Density-matrix bounds for hydroxyallene (H₂CCCHOH) as the C1–C2 bond stretches, (6e, 6o)

The model geometry is Cs, with these bond lengths in Å: C1–C2 1.30; C2–C3 1.30; C3–O 1.37; C1–H1, C1–H2 1.08; C3–H3 1.08; O–H4 0.96. Angles: C1–C2–C3 180°, O–C3–C2 126°, H3–C3–C2 122°, H4–O–C3 110°, H1–C1–C2 122°. Dihedrals: O–C3–C1–H1 90°, H4–O–C3–C2 0°, H3–C3–C1–H1 −90°. From there C1–C2 is set to r = 1.1, 1.3, 1.6, 1.9, 2.2, 2.6 and 3.2 Å, the pieces moving rigidly. At each point H is the Coulomb Hamiltonian of 6 electrons in the 6 natural orbitals of a ¹A′ CASSCF/6-31G solution, with 12 inner orbitals (10 a′, 2 a″) kept full. This finite model is defined by its integrals in double precision, and its lower bounds say nothing about the continuum.

Orbitals at 1.3 Å (Cs labels; main atomic weights):
1 (a′): σ(C1–C2); C1 2p 39%, C2 2p 26%, C2 2s 23%
2 (a′): π(C1–C2); C1 2p 51%, C2 2p 47%
3 (a″): π(C2–C3); C2 2p 50%, C3 2p 45%
4 (a″): π*(C2–C3); C3 2p 48%, C2 2p 46%
5 (a′): π*(C1–C2); C1/C2 2p 97%
6 (a′): σ*(C1–C2); C2 2s 35%, C1 2p 26%, C1 2s 23%

E(r) is H's lowest singlet eigenvalue, in millihartree (mEh) from −190.633 hartree. The correlation energy will mean its depth below the restricted Hartree–Fock solution of H that is reached from Φ, the closed-shell determinant of these orbitals with most weight in that state. How do the lower bounds hold up along this path, and do MP2 or coupled cluster fall below them?

Energy bounds are rounded outwards (lower ones down, upper ones up), and MP2, CCSD and CCSD(T) energies towards E. The bounds' gaps, and the percentages that follow, come from the printed numbers.

⟨H⟩ is linear in the one- and two-electron density matrices (the moments), so its minimum under conditions that every state obeys is a lower bound, here certified in interval arithmetic. The minimizing moments are called the optimum. With annihilators a, occupations n = a†a and their total N, ⟨B†B⟩ ≥ 0 for any linear combination B of monomials aa (D), a†a† (Q) or a†a (G). For aaa (T1) or a†aa (T2), the three-electron terms cancel in ⟨B†B + BB†⟩ ≥ 0. The moments are spin-invariant, and obey the sum rules ⟨X(N − 6)⟩ = ⟨XS_z⟩ = 0 for X = 1 or a†a.

Full CI gives the trial state Ψ (¹A′), which is numerically exact, so the gaps below are the lower bounds' own slack.
r | natural occupations | weight of Φ | correlation energy | E ≤
1.1 Å | 1.99 1.96 1.92 0.08 0.04 0.01 | 0.94 | 68.9 | 12.657
1.3 Å | 1.98 1.93 1.92 0.08 0.07 0.02 | 0.92 | 86.5 | −86.372
1.6 Å | 1.96 1.91 1.84 0.16 0.09 0.04 | 0.86 | 119 | −40.993
1.9 Å | 1.91 1.90 1.68 0.32 0.10 0.09 | 0.76 | 159 | 44.390
2.2 Å | 1.89 1.80 1.47 0.53 0.20 0.11 | 0.62 | 195 | 110.908
2.6 Å | 1.88 1.55 1.21 0.79 0.46 0.12 | 0.41 | 160 | 158.040
3.2 Å | 1.87 1.22 1.05 0.95 0.78 0.13 | 0.25 | 101 | 177.336

Lower bounds, with each gap as a share of the correlation energy:
r | DQ | DQG | DQG+T1 | DQG+T1+T2
1.1 Å | −103.4 (168%) | 8.69 (5.8%) | 12.036 (0.90%) | 12.602 (0.080%)
1.3 Å | −262.2 (203%) | −92.02 (6.5%) | −87.536 (1.3%) | −86.520 (0.17%)
1.6 Å | −328 (241%) | −49.96 (7.5%) | −43.31 (1.9%) | −41.425 (0.36%)
1.9 Å | −368 (259%) | 32.13 (7.7%) | 40.98 (2.1%) | 43.602 (0.50%)
2.2 Å | −474 (300%) | 97.41 (6.9%) | 107.08 (2.0%) | 110.007 (0.46%)
2.6 Å | −574 (458%) | 144.32 (8.6%) | 155.08 (1.9%) | 157.385 (0.41%)
3.2 Å | −666 (835%) | 167.52 (9.7%) | 176.407 (0.92%) | 177.133 (0.20%)
mean seconds | 0.03 | 0.05 | 0.1 | 0.4

Next is the DQG optimum, uncertified. An eigenvalue is the least value of a condition's mean square over B with coefficients of norm 1 (– if above −10⁻⁵).
r | DQG gap | largest difference from Ψ's occupations | T1 eigenvalue | T2 eigenvalue | gap closed by T1
1.1 Å | 3.967 | 0.0038 | −0.0043 | −0.0068 | 84%
1.3 Å | 5.648 | 0.0067 | −0.0069 | −0.010 | 79%
1.6 Å | 8.967 | 0.013 | −0.011 | −0.017 | 74%
1.9 Å | 12.26 | 0.012 | −0.018 | −0.025 | 72%
2.2 Å | 13.498 | 0.025 | −0.032 | −0.037 | 72%
2.6 Å | 13.72 | 0.059 | −0.040 | −0.061 | 78%
3.2 Å | 9.816 | 0.091 | −0.053 | −0.083 | 91%

At 1.3 Å, Ψ has the leading weights |222000⟩ 0.917, |220200⟩ 0.036, |202020⟩ 0.030 (digits are occupations of that point's natural orbitals, in order). The DQG optimum violates T2, for example on orbitals 2 [π(C1–C2)], 3 [π(C2–C3)], 4 [π*(C2–C3)] and 5 [π*(C1–C2)]. Take B₁ = a†₄↓a₅↑a₃↑ and B₂ = a†₄↓a₄↑a₂↑ (braces are anticommutators).
rounded mean of | Ψ | DQG
{B₁†, B₁} = n₃↑(1−n₄↓)n₅↑ + (1−n₃↑)n₄↓(1−n₅↑) = n₄↓ − n₃↑n₄↓ + n₃↑n₅↑ − n₄↓n₅↑ | 0.0712 | 0.0702
{B₂†, B₂} = n₂↑n₄↑(1−n₄↓) + (1−n₂↑)(1−n₄↑)n₄↓ | 0.0017 | −0.0008
{B₁†, B₂} = [(1−n₄↓) + n₄↓]a†₃↑a†₅↑a₄↑a₂↑ = a†₃↑a†₅↑a₄↑a₂↑ | −0.0087 | −0.0131
The last column's −0.0008 for B₂ is already impossible, and the cross term makes it worse. For B = B₁ + 4B₂, ⟨B†B + BB†⟩ = 0.0702 − 16×0.0008 − 8×0.0131 = −0.0474, against 0.0288 in Ψ. Alone, this 2×2 block gives E ≥ −91.71, closing 5.5% of the gap.

That optimum also violates T1, for example on orbitals 2 [π(C1–C2)], 3 [π(C2–C3)], 4 [π*(C2–C3)] and 5 [π*(C1–C2)]. Take B₁ = a₄↓a₄↑a₂↑ and B₂ = a₅↓a₄↑a₃↑.
rounded mean of | Ψ | DQG
{B₁†, B₁} = n₂↑n₄↑n₄↓ + (1−n₂↑)(1−n₄↑)(1−n₄↓) = 1 − n₂↑ − n₄↑ − n₄↓ + n₂↑n₄↑ + n₂↑n₄↓ + n₄↑n₄↓ | 0.0710 | 0.0736
{B₂†, B₂} = n₃↑n₄↑n₅↓ + (1−n₃↑)(1−n₄↑)(1−n₅↓) | 0.0017 | 0.0003
{B₁†, B₂} = [n₄↑ + (1−n₄↑)]a†₂↑a†₄↓a₅↓a₃↑ = a†₂↑a†₄↓a₅↓a₃↑ | −0.0095 | −0.0159
In the last column the cross term's size exceeds the Cauchy–Schwarz limit √(0.0736×0.0003) = 0.0047. For B = B₁ + 3B₂, ⟨B†B + BB†⟩ = 0.0736 + 9×0.0003 − 6×0.0159 = −0.0191, against 0.0293 in Ψ. Alone, this 2×2 block gives E ≥ −91.84, closing 3.2% of the gap.

At 2.6 Å, where the DQG gap is largest in mEh, Ψ has the leading weights |222000⟩ 0.414, |220200⟩ 0.233, |211110⟩ 0.138. The DQG optimum violates T2, for example on orbitals 1 [π(C2–C3)], 2 [σ(C1–C2)], 5 [σ*(C1–C2)] and 6 [π*(C2–C3)]. Take B₁ = a†₆↓a₅↑a₁↓ and B₂ = a†₆↓a₆↑a₂↓.
rounded mean of | Ψ | DQG
{B₁†, B₁} = n₁↓n₅↑(1−n₆↓) + (1−n₁↓)(1−n₅↑)n₆↓ = n₆↓ + n₁↓n₅↑ − n₁↓n₆↓ − n₅↑n₆↓ | 0.241 | 0.250
{B₂†, B₂} = n₂↓n₆↑(1−n₆↓) + (1−n₂↓)(1−n₆↑)n₆↓ | 0.022 | −0.005
{B₁†, B₂} = [(1−n₆↓) + n₆↓]a†₁↓a†₅↑a₆↑a₂↓ = a†₁↓a†₅↑a₆↑a₂↓ | −0.058 | −0.055
The last column's −0.005 for B₂ is already impossible, and the cross term makes it worse. For B = B₁ + 3B₂, ⟨B†B + BB†⟩ = 0.250 − 9×0.005 − 6×0.055 = −0.125, against 0.091 in Ψ. Alone, this 2×2 block gives E ≥ 145.35, closing 7.5% of the gap.

That optimum also violates T1, for example on orbitals 1 [π(C2–C3)], 3 [π(C1–C2)], 4 [π*(C1–C2)] and 6 [π*(C2–C3)]. Take B₁ = a₆↑a₃↑a₁↓ and B₂ = a₆↑a₄↓a₁↑.
rounded mean of | Ψ | DQG
{B₁†, B₁} = n₁↓n₃↑n₆↑ + (1−n₁↓)(1−n₃↑)(1−n₆↑) = 1 − n₁↓ − n₃↑ − n₆↑ + n₁↓n₃↑ + n₁↓n₆↑ + n₃↑n₆↑ | 0.007 | 0.012
{B₂†, B₂} = n₁↑n₄↓n₆↑ + (1−n₁↑)(1−n₄↓)(1−n₆↑) | 0.017 | −0.004
{B₁†, B₂} = [n₆↑ + (1−n₆↑)]a†₁↓a†₃↑a₄↓a₁↑ = a†₁↓a†₃↑a₄↓a₁↑ | 0.001 | 0.016
The last column's −0.004 for B₂ is already impossible, and the cross term makes it worse. For B = B₁ − B₂, ⟨B†B + BB†⟩ = 0.012 − 0.004 − 2×0.016 = −0.024, against 0.022 in Ψ. Alone, this 2×2 block gives E ≥ 144.74, closing 3.1% of the gap.

At 3.2 Å, Ψ has the leading weights |222000⟩ 0.247, |211110⟩ 0.211, |220200⟩ 0.209. The DQG optimum violates T1, for example on orbitals 2 [σ(C1–C2)], 3 [π(C1–C2)], 4 [π*(C1–C2)] and 5 [σ*(C1–C2)]. Take B₁ = a₃↓a₃↑a₂↑ and B₂ = a₅↓a₄↑a₃↑.
rounded mean of | Ψ | DQG
{B₁†, B₁} = n₂↑n₃↑n₃↓ + (1−n₂↑)(1−n₃↑)(1−n₃↓) = 1 − n₂↑ − n₃↑ − n₃↓ + n₂↑n₃↑ + n₂↑n₃↓ + n₃↑n₃↓ | 0.394 | 0.484
{B₂†, B₂} = n₃↑n₄↑n₅↓ + (1−n₃↑)(1−n₄↑)(1−n₅↓) | 0.153 | 0.042
{B₁†, B₂} = −[n₃↑ + (1−n₃↑)]a†₂↑a†₃↓a₅↓a₄↑ = −a†₂↑a†₃↓a₅↓a₄↑ | 0.240 | 0.187
In the last column the cross term's size exceeds the Cauchy–Schwarz limit √(0.484×0.042) = 0.143. For B = B₁ − 2B₂, ⟨B†B + BB†⟩ = 0.484 + 4×0.042 − 4×0.187 = −0.096, against 0.046 in Ψ. Alone, this 2×2 block, the better of two tried, gives E ≥ 167.59, closing 0.7% of the gap.

MP2, CCSD (iterated from the CISD amplitudes) and CCSD(T) are floating-point values for the same H, on the restricted Hartree–Fock solution that Φ relaxes to. A value below a lower bound is marked with the first rung that shows it. A – means that the method was not run, the reference being too poor, or did not converge. Unmarked values lie above E.
r | HOMO–LUMO gap (hartree) | MP2 | CCSD | CCSD(T)
1.1 Å | 0.65 | 35.3 | 12.696 | 12.682
1.3 Å | 0.64 | −58.9 | −86.226 | −86.259
1.6 Å | 0.49 | −4.9 | −40.34 | −40.49
1.9 Å | 0.38 | 94.2 | 46.6 | 44.67
2.2 Å | 0.32 | 221.5 | 122.4 | 88.9 < DQG
2.6 Å | 0.38 | 293.3 | – | –
3.2 Å | 0.43 | 254.8 | – | –
CCSD(T) is below this H's exact energy at 2.2 Å, by at least 110.007 − 88.9 = 21.107 mEh (11% of the correlation energy).

One point's lower bound and another's upper bound enclose E(3.2 Å) − E(1.3 Å), which the trial energies put at 263.708.
conditions | at least | at most | width over that
DQG | 167.52 − (−86.372) = 253.892 | 177.336 − (−92.02) = 269.356 | 5.9%
DQG+T1 | 176.407 − (−86.372) = 262.779 | 177.336 − (−87.536) = 264.872 | 0.79%
DQG+T1+T2 | 177.133 − (−86.372) = 263.505 | 177.336 − (−86.520) = 263.856 | 0.13%
DQG proves that 1.3 Å is the lowest of these points in this orbital space, whereas DQ cannot rule out 1.1 Å, 1.6 Å, 1.9 Å, 2.2 Å, 2.6 Å or 3.2 Å.